Certifying the spin gap of 4-aminobenzaldehyde in the Pariser–Parr–Pople model

The molecule is C₇H₇NO, with the SMILES Nc1ccc(C=O)cc1. Its nine heavy atoms, numbered in that order, have one π orbital each, and the nine bonds are 1–2–…–7, 8–9, 2–9 and 5–8. The Hamiltonian is H = −t Σ hᵢⱼ + Σ εᵢnᵢ + U Σ nᵢ↑nᵢ↓ + Σ Vᵢⱼ(nᵢ − zᵢ)(nⱼ − zⱼ), where hᵢⱼ = Σσ (c†ᵢσ cⱼσ + h.c.) hops along a bond. Here t = 2.4 eV and U = 8 eV. The site energy εᵢ is −8 eV on nitrogen 1, −4 eV on oxygen 7, and 0 elsewhere. The core charge zᵢ is 2 on atom 1, and 1 elsewhere. The geometry is idealized as flat, with bonds of 1.4 Å, regular rings, radial bonds from the rings and 120° angles in the chains; 8–5–6–7 is trans. The last sum has each pair of atoms once. At r Å apart, Vᵢⱼ is the screened form U/(2√(1 + 0.6117r²)) rounded to 0.01 eV, which at the shortest distances gives 2.70 eV at 1.40 Å, 1.87 eV at 2.42 Å and 1.66 eV at 2.80 Å.

For 10 π electrons in this finite lattice model, E(S) is the lowest energy with total spin S. Which spin lies lowest, and by how much?

Bounds are rounded outwards (lower ones down, upper ones up). Gaps and percentages come from the rounded numbers.

The Hückel levels are −8.784, −5.602, −4.463, −2.400, −2.382, 0.770, 2.400, 3.326 and 5.135 eV, so 10 free electrons close a shell below a gap of 3.152 eV. Atom by atom, the frontier orbitals are (0.22, −0.51, −0.36, 0.15, 0.51, 0.21, −0.30, 0.15, −0.36) at −2.382 eV and (0.10, −0.36, 0.01, 0.36, −0.12, −0.68, 0.34, 0.36, 0.01) at 0.770 eV. The table has the first four of the five possible spins.

S | multiplets | free electrons | E(S) ≤ (Lanczos vector)
0 | 5,292 | −47.26 | −29.556
1 | 7,560 | −44.11 | −27.220
2 | 2,700 | −39.31 | −23.943
3 | 315 | −31.52 | −19.516

The trial states suggest Δ = E(1) − E(0) ≈ 2.336 eV, but a positive lower bound on Δ needs a lower bound on E(1) above −29.556 eV. We minimize ⟨H⟩ over moments for which ⟨A†B⟩ is a positive semidefinite matrix, and verify the dual solution in interval arithmetic. The sector enters as ⟨A†Z⟩ = 0 for Z = Σnᵢ − 10 and the total Sᶻ − S and S⁺, which annihilate a multiplet's top state. Rung 0 draws A and B from 1, cᵢσ, nᵢ, nᵢ↑nᵢ↓, cᵢ↑cᵢ↓ and the spins Sᵢ, and each later rung adds a family, all together with adjoints, spin-rotated images and i ↔ j.

rung | added | moments | seconds | E(0) ≥ | E(1) ≥ | Δ ≥ | Δ ≤
0 | – | 270 and 495 | 0.3 | −37.929 | −35.049 | −5.493 | 10.709
1 | nᵢ↓cᵢ↑ on the 9 atoms | 378 and 711 | 0.4 | −31.235 | −29.378 | 0.178 | 4.015
2 | c†ᵢσ cⱼσ′ and cᵢσ cⱼσ′ on the 9 bonds | 813 and 1879 | 5.5 | −30.457 | −28.379 | 1.177 | 3.237
3 | Sᶻᵢcⱼ↑ + S⁻ᵢcⱼ↓ on the 9 bonds | 1165 and 2583 | 10 | −30.032 | −27.934 | 1.622 | 2.812
4 | nᵢcⱼ↑ on the 9 bonds | 1728 and 3731 | 26 | −29.908 | −27.767 | 1.789 | 2.688

Rung 1 is the first to prove Δ > 0, and the last bracket is 38% as wide as the expected gap. For the other spins, rung 1 without the condition on S⁺ gives E(S) ≥ −25.798 eV for all S ≥ 2. So the ground state is a singlet, and these bounds put every other spin at least 1.789 eV higher. The differences of each rung's two lower bounds, 1.857, 2.078, 2.098 and 2.141 eV from rung 1 on, are only estimates. At rung 2, a rotation-invariant mixture with only ⟨S²⟩ ≥ 2 has 813 moments and gives E(1) ≥ −30.196 eV, a loss of 1.817 eV. Keeping Sᶻ = 1 but dropping the condition on S⁺ gives −28.385 eV, a loss of 0.006 eV.

Some uncertified moments at rung 4, beside the trial states', are:

moment | S = 0, optimum | S = 0, trial | S = 1, optimum | S = 1, trial
⟨Sᶻ₁⟩ | 0.000 | 0.000 | 0.063 | 0.069
⟨Sᶻ₂⟩ | 0.000 | 0.000 | 0.137 | 0.187
⟨Sᶻ₃⟩ | 0.000 | 0.000 | 0.073 | 0.026
⟨Sᶻ₄⟩ | 0.000 | 0.000 | 0.119 | 0.097
⟨Sᶻ₅⟩ | 0.000 | 0.000 | 0.110 | 0.147
⟨Sᶻ₆⟩ | 0.000 | 0.000 | 0.101 | 0.105
⟨Sᶻ₇⟩ | 0.000 | 0.000 | 0.203 | 0.245
⟨Sᶻ₈⟩ | 0.000 | 0.000 | 0.121 | 0.102
⟨h₁₂⟩ | 0.755 | 0.742 | 0.811 | 0.789
⟨h₂₃⟩ | 1.139 | 1.148 | 0.951 | 0.882
⟨h₂₉⟩ | 1.137 | 1.144 | 0.956 | 0.894
⟨h₃₄⟩ | 1.289 | 1.297 | 1.222 | 1.395
⟨h₄₅⟩ | 1.106 | 1.129 | 0.855 | 0.766
⟨h₅₆⟩ | 0.861 | 0.814 | 1.097 | 1.139
⟨h₅₈⟩ | 1.104 | 1.125 | 0.851 | 0.756
⟨h₆₇⟩ | 1.552 | 1.586 | 1.140 | 1.088
electrons per orbital at −2.400 | 1.891 | 1.912 | 1.716 | 1.850
electrons per orbital at −2.382 | 1.881 | 1.910 | 1.342 | 1.222
electrons per orbital at 0.770 | 0.194 | 0.155 | 0.817 | 0.903
electrons per orbital at 2.400 | 0.105 | 0.088 | 0.244 | 0.150